Casimir bounds for a Heisenberg magnet on a triangular prism

Site i has spin sᵢ and spin vector Sᵢ (ħ = 1). Enclose the lowest eigenvalue E₀ of
  (a) H = S₁·S₂ + S₁·S₃ + S₁·S₄ + S₂·S₃ + S₂·S₅ + S₃·S₆ + S₄·S₅ + S₄·S₆ + S₅·S₆, with all spins 1/2
  (b) H = S₁·S₂ + 2S₁·S₃ + S₁·S₄ + 2S₂·S₃ + S₂·S₅ + S₃·S₆ + S₄·S₅ + 2S₄·S₆ + 2S₅·S₆, with all spins 1/2

Bounds are rounded outwards (lower ones down, upper ones up). Percentages come from the rounded numbers as printed.

(a) Giving each term its own lowest eigenvalue, E₀ ≥ −27/4. Larger blocks can do better, and the addition of angular momenta solves some of them.

If the spins of two groups of sites add up to p ≥ q, the scalar product of their spin vectors is at least −q(p + 1). Allowing stars (a site with some of its neighbours), write H as the sum of the left sides in
  (1/2)S₁·(S₂ + S₃ + S₄) ≥ −(1/2)·(1/2)·(5/2) = −5/8
  (1/2)S₂·(S₁ + S₃ + S₅) ≥ −5/8
  (1/2)S₃·(S₁ + S₂ + S₆) ≥ −5/8
  (1/2)S₄·(S₁ + S₅ + S₆) ≥ −5/8
  (1/2)S₅·(S₂ + S₄ + S₆) ≥ −5/8
  (1/2)S₆·(S₃ + S₄ + S₅) ≥ −5/8
The shared terms add up: 1/2 + 1/2 = 1 for S₁·S₂, S₁·S₃, S₁·S₄, S₂·S₃, S₂·S₅, S₃·S₆, S₄·S₅, S₄·S₆, S₅·S₆. So E₀ ≥ −15/4 = −3.75. Allowing fully connected groups gains nothing. Allowing bipartite blocks (two groups with every bond between them) gains nothing.

For an upper bound, take 3a + 4b + 3c + 3d, where a = (1,2)(3,6)(4,5), b = (1,4)(2,5)(3,6), c = (1,3)(2,5)(4,6), d = (1,4)(2,3)(5,6) are products of singlets (↑↓ − ↓↑)/√2. Between two of them, Sᵢ·Sⱼ is −3/4 or 3/4 times the overlap if their bonds link i to j in an odd or even number of steps, and otherwise 0. So
  ⟨a|H|a⟩ = (3/4)(−1 − 1 − 1) = −9/4
  ⟨a|b⟩ = 1/2, ⟨a|H|b⟩ = (3/8)(−1 − 1 − 1 − 1 − 1) = −15/8
  ⟨a|c⟩ = 1/4, ⟨a|H|c⟩ = (3/16)(−1 − 1 − 1 + 1 − 1 − 1 − 1 − 1 + 1) = −15/16
  ⟨a|d⟩ = 1/4, ⟨a|H|d⟩ = (3/16)(−1 + 1 − 1 − 1 − 1 − 1 − 1 + 1 − 1) = −15/16
  ⟨b|H|b⟩ = (3/4)(−1 − 1 − 1) = −9/4
  ⟨b|c⟩ = 1/2, ⟨b|H|c⟩ = (3/8)(−1 − 1 − 1 − 1 − 1) = −15/8
  ⟨b|d⟩ = 1/2, ⟨b|H|d⟩ = (3/8)(−1 − 1 − 1 − 1 − 1) = −15/8
  ⟨c|H|c⟩ = (3/4)(−1 − 1 − 1) = −9/4
  ⟨c|d⟩ = 1/4, ⟨c|H|d⟩ = (3/16)(1 − 1 − 1 − 1 − 1 − 1 + 1 − 1 − 1) = −15/16
  ⟨d|H|d⟩ = (3/4)(−1 − 1 − 1) = −9/4
and ⟨H⟩ = [9·(−9/4) + 24·(−15/8) + 18·(−15/16) + 18·(−15/16) + 16·(−9/4) + 24·(−15/8) + 24·(−15/8) + 9·(−9/4) + 18·(−15/16) + 9·(−9/4)]/[9 + 24·(1/2) + 18·(1/4) + 18·(1/4) + 16 + 24·(1/2) + 24·(1/2) + 9 + 18·(1/4) + 9] = −2259/740 ≤ −3.0527.

Hence −3.75 ≤ E₀ ≤ −3.0527, a gap of 23% of the trial energy's depth below the spectrum's mean (at 0). Numerically (uncertified) E₀ ≈ −3.0528, so the lower bound has over 99% of the slack.

(b) Term by term, E₀ ≥ −39/4.

Allowing stars, write H as the sum of the left sides in
  (1/2)S₁·(S₂ + S₃ + S₄) ≥ −5/8
  (1/2)S₂·(S₁ + S₃ + S₅) ≥ −5/8
  (3/2)S₃·(S₁ + S₂) ≥ −(3/2)·(1/2)·2 = −3/2
  (1/2)S₄·(S₁ + S₅ + S₆) ≥ −5/8
  (1/2)S₅·(S₂ + S₄ + S₆) ≥ −5/8
  (1/2)S₆·(S₄ + S₅) ≥ −(1/2)·(1/2)·2 = −1/2
  S₆·(S₃ + S₄ + S₅) ≥ −(1/2)·(5/2) = −5/4
Here 1/2 + 1/2 = 1 for S₁·S₂, S₁·S₄, S₂·S₅, S₄·S₅; 1/2 + 3/2 = 2 for S₁·S₃, S₂·S₃; 1/2 + 1/2 + 1 = 2 for S₄·S₆, S₅·S₆. So E₀ ≥ −23/4 = −5.75.

Over all pairs of a group with total spin S, Σ Sᵢ·Sⱼ = [S(S+1) − Σ sᵢ(sᵢ+1)]/2. Allowing fully connected groups, write H as the sum of the left sides in
  S₁·(S₃ + S₄) ≥ −(1/2)·2 = −1
  S₂·(S₃ + S₅) ≥ −1
  S₆·(S₃ + S₄ + S₅) ≥ −5/4
  S₁·S₂ + S₁·S₃ + S₂·S₃ ≥ (3/4 − 3·(3/4))/2 = −3/4
  S₄·S₅ + S₄·S₆ + S₅·S₆ ≥ −3/4
Here 1 + 1 = 2 for S₁·S₃, S₂·S₃, S₄·S₆, S₅·S₆. So E₀ ≥ −19/4 = −4.75. Allowing bipartite blocks gains nothing.

For an upper bound, take 3a + 3b + c, where a = (1,3)(2,5)(4,6), b = (1,4)(2,3)(5,6), c = (1,5)(2,4)(3,6). So
  ⟨a|H|a⟩ = (3/4)(−2 − 1 − 2) = −15/4
  ⟨a|b⟩ = 1/4, ⟨a|H|b⟩ = (3/16)(1 − 2 − 1 − 2 − 1 − 1 + 1 − 2 − 2) = −27/16
  ⟨a|c⟩ = 1/4, ⟨a|H|c⟩ = (3/16)(1 − 2 − 1 − 2 − 1 − 1 + 1 − 2 − 2) = −27/16
  ⟨b|H|b⟩ = (3/4)(−1 − 2 − 2) = −15/4
  ⟨b|c⟩ = 1/4, ⟨b|H|c⟩ = (3/16)(1 − 2 − 1 − 2 − 1 − 1 + 1 − 2 − 2) = −27/16
  ⟨c|H|c⟩ = (3/4)(−1) = −3/4
and ⟨H⟩ = [9·(−15/4) + 18·(−27/16) + 6·(−27/16) + 9·(−15/4) + 6·(−27/16) − 3/4]/[9 + 18·(1/4) + 6·(1/4) + 9 + 6·(1/4) + 1] = −951/212 ≤ −4.4858.

Hence −4.75 ≤ E₀ ≤ −4.4858, a gap of 5.9% of the trial energy's depth below the spectrum's mean (at 0). Numerically E₀ ≈ −4.4966, so the lower bound has 96% of the slack.